Bose–Hubbard model on the Union Jack lattice at filling 1

Each site of the infinite Union Jack lattice (a square lattice of A sites, with a B site in every square joined to its corners) holds any number of bosons, n = b†b. An A site (1/2 of all) has 4 square bonds and 4 diagonal bonds, and a B site has 4 diagonal bonds.
H = −Σ_square K_ij − 2 Σ_diagonal K_ij + Σ u_i, with K_ij = b_i†b_j + h.c. and u = 30n(n − 1).
Bound e, the lowest energy per site at mean density ⟨n⟩ = 1.

Bounds and percentage ranges are rounded outwards (lower ends down, upper ends up). Gaps and other percentages come from the printed numbers.

Anderson's bound writes H as a sum of overlapping cluster Hamiltonians h, each at least its lowest level. A chemical potential handles the density: replacing u by v = u − 30n shifts e by −30. Each h conserves N = Σ n, so small N can be diagonalized (levels at or near the minimum are rounded down, to certified floors). For the tail of large N, h is bounded by a sum of one-site floors, since ±K_ij ≤ n_i + n_j.
A square bond has h = −K₁₂ + (1/12)(v₁ + v₂). On |1, 1⟩, |2, 0⟩ (symmetrized) it is [−5, −2; −2, 0]. For N = 0…2 the lowest levels are 0, −3.5, −5.7016. For whole n the floor is 2.5n² − 6n ≥ 1.5n − 5 on each end, so h ≥ 1.5N − 10, which is at least −5.5 from N = 3 on.
A diagonal bond, from A to B, has h = −2K₁₂ + (1/6)v₁ + ¼v₂. On |0, 2⟩, |1, 1⟩, |2, 0⟩ it is [0, −2√2, 0; −2√2, −25/2, −2√2; 0, −2√2, 0]. For N = 0…2 the lowest levels are 0, −8.608, −13.6705. For whole n the floor is 5n² − 12n ≥ 3n − 10 on A and 7.5n² − 17n ≥ 3n − 12.5 on B, so h ≥ 3N − 22.5, which is at least −13.5 from N = 3 on.
So e ≥ 30 − 5.7016 + 2 × (−13.6705) ≥ −3.043.

For the star of bonds around an A site, let h be 0.8u − 20.9n at the centre, plus the mean of 0.07u − 1.1n − 2K over its 4 square neighbours, plus the mean of 0.36u − 8.5n − 4.64K over its 4 diagonal neighbours. For N = 0…12 the lowest levels are 0, −21.229, −23.973, −26.431, −28.59, −30.399, −30.877, −31.267, −31.562, −31.7389, −31.328, −30.748, −30.011, and none is below −29.091 from there to N = 19. For whole n the floor is 24n² − 51.54n ≥ 2n − 29.54 on the centre, 0.525n² − 1.3n ≥ 2n − 5.175 on each of 4 tips and 2.7n² − 5.985n ≥ 2n − 5.285 on each of 4 tips, so h ≥ 2N − 71.38, which is at least −31.38 from N = 20 on.
For the star of bonds around a B site, let h be 0.64u − 17.5n at the centre, plus the mean of 0.13u − 4n − 3.36K over its 4 diagonal neighbours. For N = 0…8 the lowest levels are 0, −17.669, −19.073, −20.314, −21.373, −22.204, −21.927, −21.326, −20.416, and none is below −19.141 from there to N = 11. For whole n the floor is 19.2n² − 40.06n ≥ 2n − 22.86 on the centre and 0.975n² − 2.815n ≥ 2n − 5.73 on each of 4 tips, so h ≥ 2N − 45.78, which is at least −21.78 from N = 12 on.
The stars add up to H with u replaced by u − 26n, so e ≥ 26 + 1/2 × (−31.7389) + 1/2 × (−22.204) ≥ −0.972.

Trial states bound e from above. The best Gutzwiller product of one-site states that was found has n = 1. On-site energy 0 and hopping 0 give e ≤ 0.000. Products of clusters of 2 sites, holding 1/4 of the diagonal bonds, give −0.132. Those of 3 sites, holding 1/6 of the square bonds and 1/3 of the diagonal bonds, give −0.194. Those of 4 sites, holding 1/4 of the square bonds and 1/2 of the diagonal bonds, give −0.306. A pair gas starts from n = 1 everywhere, with energy 0. Exciting a bond to (|2, 0⟩ + |0, 2⟩)/√2 costs Δ = 60, with matrix element τ = 2 and 4 on square and diagonal bonds. Let ψ be the square root of a distribution that excites disjoint bonds with weight y² each, y = 0.032 and 0.064. As ψ ≥ 0 and no off-diagonal element of H is positive, other hops can be dropped, and a bond that is excited with probability w adds at most w(Δ − 2τ/y). The monomer–dimer recursion gives w ≥ 0.0009847 and 0.003966. With 1 and 2 bonds per site that adds at most −0.579, so e ≤ −0.579.

In the table, a cluster's bonds first have equal weights within a class, each with its share of its ends. Then each u, n and bond gets its own weight. The chemical potential is optimized for every entry. Sectors up to the listed N (lower for a row's smaller clusters) are certified one by one, on symmetric states, which hold the lowest level by Perron–Frobenius. A star's rim is the bonds among its tips. An asterisk means that the tail's floor is reached, so a higher N could do better. Gaps from the reweighted bounds to −0.579 are relative to T = 1.11, the size of the retained hopping energy in the pair gas.
clusters | sites | N ≤ | states in the largest sector | e ≥ (equal) | e ≥ (reweighted) | gap | seconds
bonds | 2, 2 | 24 | 25 | −3.043 | −3.028 | 221% | 0.2
triangles | 3 | 6 | 16 | −1.995 | −1.995 | 128% | 0.05
two triangles on one bond | 4, 4 | 8 | 95 | −1.627 | −1.524 | 85% | 0.3
stars | 9, 5 | 19 | 20843 | −1.142 | −0.972 | 35% | 11
stars with their rims | 9, 5 | 16 | 93831 | −1.188 | −0.931* | 32% | 38

For the stars with their rims, leaving the weights of n, of u or of the bonds unoptimized gives −1.102, −1.163 or −1.173. With all weights free, also making equivalent sites agree on every P(n) up to n = 4 gives −0.930. Thus −0.930 ≤ e ≤ −0.579, and the Gutzwiller bound is too high by 52% to 84% of T.

With the hopping scaled by s, using reweighted two triangles on one bond:
s | e ≥ | Gutzwiller e ≤ | its largest |⟨b⟩|
1/4 | −0.076 | 0.000 | 0
1/2 | −0.329 | 0.000 | 0
3/4 | −0.800 | 0.000 | 0
5/4 | −2.515 | −0.390 | 0.58
3/2 | −3.761 | −1.344 | 0.72
2 | −6.881 | −4.167 | 0.84
As e is concave in s, the true hopping energy at s = 1 is at least (−6.881 + 0.579)/1 = −6.302 and at most (−0.579 + 0.076)/0.75 < −0.670.